Building the Kantorovich potential of three electrons on 8 sites of a triangular lattice

A finite lattice model has three electrons, at most one per site. Along two unit vectors at 60°, the sites are A (1,0), B (1,1), C (2,1), D (3,1), E (0,2), F (1,2), G (2,2), H (0,3):

  A
   B C D
  E F G
   H

The Coulomb pair energy 120/r is rounded to w = 120, 69, 60, 45 at squared distances r² = 1, 3, 4, 7. The mean occupations are ρ = A 0.2, B 0.3, C 0.2, D 0.1, E 0.6, F 0.4, G 0.3, H 0.9. A plan is a mixture of configurations (lists of occupied sites) with these means, and V is the least mean repulsion of any plan. No quantum state with these occupations has less.

The pair energies are
    B   C   D   E   F   G   H
A 120  69  45  69  60  45  45
B     120  60 120 120  69  69
C         120  69 120 120  60
D              45  69 120  45
E                 120  60 120
F                     120 120
G                          69

Given any potential u on the sites, call a configuration's repulsion minus its sum of u its net energy. If c is the lowest of the 56 net energies, averaging gives V ≥ c + Σ u_i ρ_i. Start from the Hartree potential Σ_{j≠i} w_ij ρ_j, rounded: u = A 174, B 257, C 241, D 182, E 242, F 295, G 212, H 187. The lowest are BDF, DEF, with c = 249 − 257 − 182 − 295 = −485, so V ≥ −485 + 673.4 = 188.4.

If every lowest configuration has at most k electrons in a set S, but ρ(S) > k, raising u on S by δ gains δ(ρ(S) − k), until a fuller configuration ties. Each step scans many sets for an S with a large gain. It lists the configurations that are lowest, then one that ties with them soonest and its present net energy.
1. S = EH has ρ = 1.5 but gets at most 1 from BDF, DEF. CEH has 2 there, at 249 − 241 − 242 − 187 = −421, so δ = 64. Now u = (174, 257, 241, 182, 306, 295, 212, 251), c = −549, V ≥ 220.4.
2. S = ABFGH has ρ = 2.1 but gets 1 from CEH, DEF. BGH has 3 there, at 207 − 257 − 212 − 251 = −513, so δ = 36/2 = 18. Now u = (192, 275, 241, 182, 306, 313, 230, 269), c = −567, V ≥ 240.2.
3. S = FH has ρ = 1.3 but gets 1 from BGH, CEH, DEF. AFH has 2 there, at 225 − 192 − 313 − 269 = −549, so δ = 18. Now u = (192, 275, 241, 182, 306, 331, 230, 287), c = −585, V ≥ 245.6.
4. S = EFGH has ρ = 2.2 but gets 2 from AFH, BGH, CEH, DEF. EGH has 3 there, at 249 − 306 − 230 − 287 = −574, so δ = 11. Now u = (192, 275, 241, 182, 317, 342, 241, 298), c = −607, V ≥ 247.8.
5. S = ABDEH has ρ = 2.1 but gets 2 from AFH, BGH, CEH, DEF, EGH. DEH has 3 there, at 210 − 182 − 317 − 298 = −587, so δ = 20. Now u = (212, 295, 241, 202, 337, 342, 241, 318), c = −647, V ≥ 249.8.
6. S = ABE has ρ = 1.1 but gets 1 from AFH, BGH, CEH, DEF, DEH, EGH. AEF has 2 there, at 249 − 212 − 337 − 342 = −642, so δ = 5. Now u = (217, 300, 241, 202, 342, 342, 241, 318), c = −652, V ≥ 250.3.
7. S = BEFH has ρ = 2.2 but gets 2 from AEF, AFH, BGH, CEH, DEF, DEH, EGH. BEH has 3 there, at 309 − 300 − 342 − 318 = −651, so δ = 1. Now u = (217, 301, 241, 202, 343, 343, 241, 319), c = −654, V ≥ 250.5.

The lowest configurations can now be mixed into ρ, and such a plan attains the bound:
probability | configuration | repulsion | sum of u
0.2 | BFH | 120 + 69 + 120 = 309 | 963
0.2 | CEH | 69 + 60 + 120 = 249 | 903
0.2 | EGH | 60 + 120 + 69 = 249 | 903
0.1 | AEF | 69 + 60 + 120 = 249 | 903
0.1 | AFH | 60 + 45 + 120 = 225 | 879
0.1 | BGH | 69 + 69 + 69 = 207 | 861
0.1 | DEH | 45 + 45 + 120 = 210 | 864
Hence V = 0.2·309 + 0.2·249 + 0.2·249 + 0.1·249 + 0.1·225 + 0.1·207 + 0.1·210 = 250.5, which is 86.1 below the mean field, Σ_{i<j} w_ij ρ_i ρ_j = 336.6. Relative to that 86.1, the gap was 72% initially, 12% after step 2, 3.1% after step 4 and 0.23% after step 6.

Other starting points would have given:
trial potential | u, rounded | lowest | V ≥ | gap
zero | 0, 0, 0, 0, 0, 0, 0, 0 | ADH | 135 | 134%
the Fermi–Amaldi potential, 2/3 of Σ_{j≠i} w_ij ρ_j | 116, 171, 161, 121, 161, 197, 141, 125 | ADF | 189 | 71%
the potential of ρ less the one unit of charge nearest the site (its own first) | 103, 173, 145, 95, 194, 223, 128, 175 | DEF | 234.5 | 19%